Low levels of the cubic soft-core Coulomb potential, bounded by tangent power laws

In the continuum in three dimensions, H = −½∇² + V(r) in atomic units, with V(r) = −1/(r³ + 8)^(1/3). A level (n,ℓ) has n radial nodes and angular momentum ℓ. Bound (0,0), (0,1), (1,0), (0,2), (1,1), (0,3), (2,0), (1,2) and (3,0), with errors relative to each level's binding energy.

Bounds are rounded outwards (lower ones down, upper ones up). Errors and gaps come from the printed numbers.

Here V′ = r²/(8 + r³)^(4/3) is positive, and V″ = 2r(1 − 2r³/(8 + r³))/(8 + r³)^(4/3). If V is a convex function of h(r), each tangent c + a h lies below V and bounds every level from below, by min–max. Concavity gives upper bounds. Any contact radius t is valid. The tables round the best t, and give the tangent's a and c, the level in the potential a h, and the bound that results. Errors are measured from the middle of the node count's intervals, in the last table.

For h = −1/r, rV″ + 2V′ = 4r²(1 − r³/(8 + r³))/(8 + r³)^(4/3) is positive, so V is convex in h. Then a = t⁴/(8 + t³)^(4/3) and c = (t³/(8 + t³) − 1)/(8 + t³)^(1/3). The Coulomb levels give E ≥ c − 0.5a²/N², with N = n + ℓ + 1. This is best where t³V′ = t⁵/(8 + t³)^(4/3) equals N².
level | N | t | a | c | level of a h | lower | error
(0,0) | 1 | 2.2 | 0.4737 | −0.1618 | −0.1122 | −0.274 | 25%
(0,1) | 2 | 4.5 | 0.893866 | −0.01744 | −0.09987 | −0.1174 | 8.7%
(1,0) | 2 | 4.5 | 0.893866 | −0.01744 | −0.09987 | −0.1174 | 43%
(0,2) | 3 | 9.1 | 0.98602 | −0.001150 | −0.054013 | −0.05517 | 1.3%
(1,1) | 3 | 9.1 | 0.9860 | −0.00115 | −0.05401 | −0.0552 | 9.5%
(0,3) | 4 | 16 | 0.997402 | −0.0001218 | −0.0310878 | −0.031210 | 0.18%
(2,0) | 3 | 9.1 | 0.9860 | −0.00115 | −0.05401 | −0.0552 | 32%
(1,2) | 4 | 16 | 0.99740 | −0.000122 | −0.031088 | −0.03121 | 1.5%
(3,0) | 4 | 16 | 0.9974 | −0.00012 | −0.03109 | −0.0313 | 24%

For h = r³, rV″ − 2V′ = −4r⁵/(8 + r³)^(7/3) is negative, so V is concave in h. Then a = 1/(3(8 + t³)^(4/3)) and c = −(1 + t³/(3(8 + t³)))/(8 + t³)^(1/3). By scaling, E ≤ c + 0.5ε(2a)^(2/5), where ε is a node-count bound for −∇² + r³.
level | ε | t | a | c | level of a h | upper | error
(0,0) | 3.4506 | 3.3 | 0.002150 | −0.3607 | 0.1951 | −0.165 | 25%
(0,1) | 6.1919 | 7 | 0.0001346 | −0.1879 | 0.1156 | −0.072 | 33%
(1,0) | 9.5221 | 14 | 8.643×10⁻⁶ | −0.09508 | 0.05926 | −0.0358 | 56%
(0,2) | 9.1491 | 13.1 | 0.000011265 | −0.10157 | 0.06331 | −0.0382 | 30%
(1,1) | 12.759 | 23 | 1.190×10⁻⁶ | −0.05795 | 0.03593 | −0.0220 | 56%
(0,3) | 12.274 | 21 | 1.712×10⁻⁶ | −0.06346 | 0.03997 | −0.0234 | 25%
(2,0) | 16.37 | 34 | 2.494×10⁻⁷ | −0.03921 | 0.02467 | −0.0145 | 65%
(1,2) | 16.098 | 33 | 2.810×10⁻⁷ | −0.04040 | 0.02545 | −0.0149 | 52%
(3,0) | 23.746 | 64 | 1.987×10⁻⁸ | −0.02083 | 0.01301 | −0.0078 | 69%

A validated node count gives the true levels. They are shown with the gap between the best bounds above, the uncertified mean radius, and the local power 1 + rV″/V′ there:
level | E between | envelope gap | ⟨r⟩ | power
(0,0) | −0.2193 and −0.2192 | 50% | 3.19 | −0.21
(0,1) | −0.10801 and −0.10800 | 42% | 5.96 | −0.85
(1,0) | −0.08217 and −0.08216 | 99% | 8.99 | −0.96
(0,2) | −0.054460 and −0.054459 | 31% | 10.8 | −0.97
(1,1) | −0.05043 and −0.05042 | 66% | 13.9 | −0.99
(0,3) | −0.0311546 and −0.0311545 | 25% | 18.1 | −0.99
(2,0) | −0.04187 and −0.04186 | 97% | 17.8 | −0.99
(1,2) | −0.030754 and −0.030753 | 53% | 21.4 | −1.00
(3,0) | −0.02523 and −0.02522 | 93% | 29.7 | −1.00

Of the eight steps between these levels in order of energy, the envelopes prove (0,0) < (0,1). Convexity in −1/r itself (Baumgartner–Grosse–Martin) puts (1,0) above (0,1), (1,1) above (0,2), (2,0) above (1,1) and (1,2) above (0,3), in fact by 0.026, 0.0040, 0.0086 and 0.00040.